Low levels of a Martin-type power law for charmonium, bounded by tangent power laws

In the continuum in three dimensions, H = −0.625∇² + V(r), in GeV and GeV⁻¹, for two quarks of mass 1.6, with V(r) = 7r^(1/10) − 8. A level (n,ℓ) has n radial nodes and angular momentum ℓ. Bound (0,0), (0,1), (1,0), (0,3), (2,0), (0,4), (2,1), (1,3) and (3,0), with errors relative to each level's kinetic energy.

Bounds are rounded outwards (lower ones down, upper ones up). Errors and gaps come from the printed numbers.

Here V′ = 0.7/r^(9/10) is positive, and V″ = −0.63/r^(19/10). If V is a convex function of h(r), each tangent c + a h lies below V and bounds every level from below, by min–max. Concavity gives upper bounds. Any contact radius t is valid. The tables round the best t, and give the tangent's a and c, the level in the potential a h, and the bound that results. Errors are measured from the middle of the node count's intervals, in the last table.

For h = −1/r, rV″ + 2V′ = 0.77/r^(9/10) is positive, so V is convex in h. Then a = 0.7t^(11/10) and c = 7.7t^(1/10) − 8. The Coulomb levels give E ≥ c − 0.4a²/N², with N = n + ℓ + 1. This is best where t³V′ = 0.7t^(21/10) equals 1.25N².
level | N | t | a | c | level of a h | lower | error
(0,0) | 1 | 1.32 | 0.9500 | −0.0832 | −0.3610 | −0.445 | 42%
(0,1) | 2 | 2.6 | 2.0025 | 0.4720 | −0.4010 | 0.071 | 22%
(1,0) | 2 | 2.6 | 2.0025 | 0.4720 | −0.4010 | 0.071 | 65%
(0,3) | 4 | 4.9 | 4.021 | 1.0263 | −0.4042 | 0.622 | 11%
(2,0) | 3 | 3.8 | 3.040 | 0.7997 | −0.4107 | 0.389 | 72%
(0,4) | 5 | 6.1 | 5.116 | 1.2262 | −0.4188 | 0.807 | 9.0%
(2,1) | 4 | 4.9 | 4.021 | 1.0263 | −0.4042 | 0.622 | 55%
(1,3) | 5 | 6.1 | 5.116 | 1.2262 | −0.4188 | 0.807 | 27%
(3,0) | 4 | 4.9 | 4.021 | 1.0263 | −0.4042 | 0.622 | 76%

For h = r², rV″ − V′ = −1.33/r^(9/10) is negative, so V is concave in h. Then a = 0.35/t^(19/10) and c = 6.65t^(1/10) − 8. The oscillator gives E ≤ c + M√(0.625a), with M = 4n + 2ℓ + 3. This is best where t³V′ = 0.7t^(21/10) equals 0.3125M².
level | M | t | a | c | level of a h | upper | error
(0,0) | 3 | 1.94 | 0.09937 | −0.8944 | 0.7476 | −0.146 | 39%
(0,1) | 5 | 3.2 | 0.03840 | −0.5297 | 0.7746 | 0.245 | 23%
(1,0) | 7 | 4.3 | 0.02190 | −0.3057 | 0.8190 | 0.514 | 47%
(0,3) | 9 | 5.5 | 0.01372 | −0.1140 | 0.8334 | 0.720 | 13%
(2,0) | 11 | 6.7 | 0.009430 | 0.0432 | 0.8445 | 0.888 | 49%
(0,4) | 11 | 6.7 | 0.009430 | 0.0432 | 0.8445 | 0.888 | 10%
(2,1) | 13 | 7.8 | 0.0070646 | 0.1664 | 0.8638 | 1.031 | 43%
(1,3) | 13 | 7.8 | 0.0070646 | 0.1664 | 0.8638 | 1.031 | 26%
(3,0) | 15 | 9 | 0.005383 | 0.2841 | 0.8700 | 1.155 | 49%

For h = ln r, rV″ + V′ = 0.07/r^(9/10) is positive, so V is convex in h. Then a = 0.7t^(1/10) and c = −8 + 7t^(1/10) − 0.7t^(1/10) ln(t). By scaling, E ≥ c + a[ε − ½ ln(1.6a)], where ε is a node-count bound for −∇² + ln r.
level | ε | t | a | c | level of a h | lower | error
(0,0) | 1.0443 | 1.59 | 0.73323 | −1.0078 | 0.7072 | −0.301 | 3.0%
(0,1) | 1.6411 | 2.8 | 0.775914 | −1.03975 | 1.18944 | 0.1496 | 1.6%
(1,0) | 1.8474 | 3.4 | 0.79113 | −1.0569 | 1.3683 | 0.311 | 4.1%
(0,3) | 2.2841 | 5.2 | 0.825464 | −1.10626 | 1.77062 | 0.6643 | 0.86%
(2,0) | 2.2896 | 5.2 | 0.82546 | −1.1063 | 1.7752 | 0.668 | 4.5%
(0,4) | 2.4971 | 6.3 | 0.8414573 | −1.13417 | 1.97609 | 0.8419 | 0.68%
(2,1) | 2.4909 | 6.3 | 0.84146 | −1.1342 | 1.9709 | 0.836 | 3.7%
(1,3) | 2.5797 | 6.9 | 0.849147 | −1.14867 | 2.06042 | 0.9117 | 1.9%
(3,0) | 2.5957 | 7 | 0.85037 | −1.1510 | 2.0764 | 0.925 | 4.5%

For h = √r, rV″ + V′/2 = −0.28/r^(9/10) is negative, so V is concave in h. Then a = 1.4/t^(2/5) and c = 5.6t^(1/10) − 8. By scaling, E ≤ c + 0.625ε(1.6a)^(4/5), where ε is a node-count bound for −∇² + √r.
level | ε | t | a | c | level of a h | upper | error
(0,0) | 1.8334 | 1.7 | 1.1323 | −2.0948 | 1.8433 | −0.251 | 11%
(0,1) | 2.3005 | 2.9 | 0.91447 | −1.7709 | 1.9495 | 0.179 | 6.0%
(1,0) | 2.5507 | 3.7 | 0.82956 | −1.6172 | 1.9995 | 0.383 | 14%
(0,3) | 2.9545 | 5.3 | 0.71848 | −1.3837 | 2.0644 | 0.681 | 3.2%
(2,0) | 3.0512 | 5.7 | 0.69788 | −1.3354 | 2.0829 | 0.748 | 15%
(0,4) | 3.2124 | 6.4 | 0.66628 | −1.2577 | 2.1132 | 0.856 | 2.7%
(2,1) | 3.2859 | 6.8 | 0.65032 | −1.2167 | 2.1200 | 0.904 | 12%
(1,3) | 3.3576 | 7.2 | 0.63562 | −1.1778 | 2.1270 | 0.950 | 7.1%
(3,0) | 3.4522 | 7.6 | 0.62202 | −1.1409 | 2.1494 | 1.009 | 15%

A validated node count gives the true levels. They are shown with the gap between the best bounds above and the uncertified kinetic energy and mean radius:
level | E between | envelope gap | ⟨T⟩ | ⟨r⟩
(0,0) | −0.2900 and −0.2899 | 14% | 0.367 | 1.81
(0,1) | 0.15590 and 0.15591 | 7.6% | 0.388 | 3.02
(1,0) | 0.3272 and 0.3273 | 18% | 0.397 | 3.96
(0,3) | 0.66783 and 0.66784 | 4.0% | 0.413 | 5.39
(2,0) | 0.6867 and 0.6868 | 19% | 0.414 | 6.07
(0,4) | 0.84476 and 0.84477 | 3.3% | 0.421 | 6.56
(2,1) | 0.8514 and 0.8515 | 16% | 0.421 | 7.21
(1,3) | 0.91985 and 0.91986 | 9.0% | 0.425 | 7.45
(3,0) | 0.9442 and 0.9443 | 20% | 0.426 | 8.13

Of the eight steps between these levels in order of energy, the envelopes prove (0,0) < (0,1), (0,1) < (1,0), (1,0) < (0,3), (2,0) < (0,4) and (2,1) < (1,3). Convexity in −1/r itself (Baumgartner–Grosse–Martin) puts (1,0) above (0,1), (1,3) above (0,4) and (3,0) above (2,1), in fact by 0.17, 0.075 and 0.093. Concavity in r² puts (2,1) below (1,3), in fact by 0.068.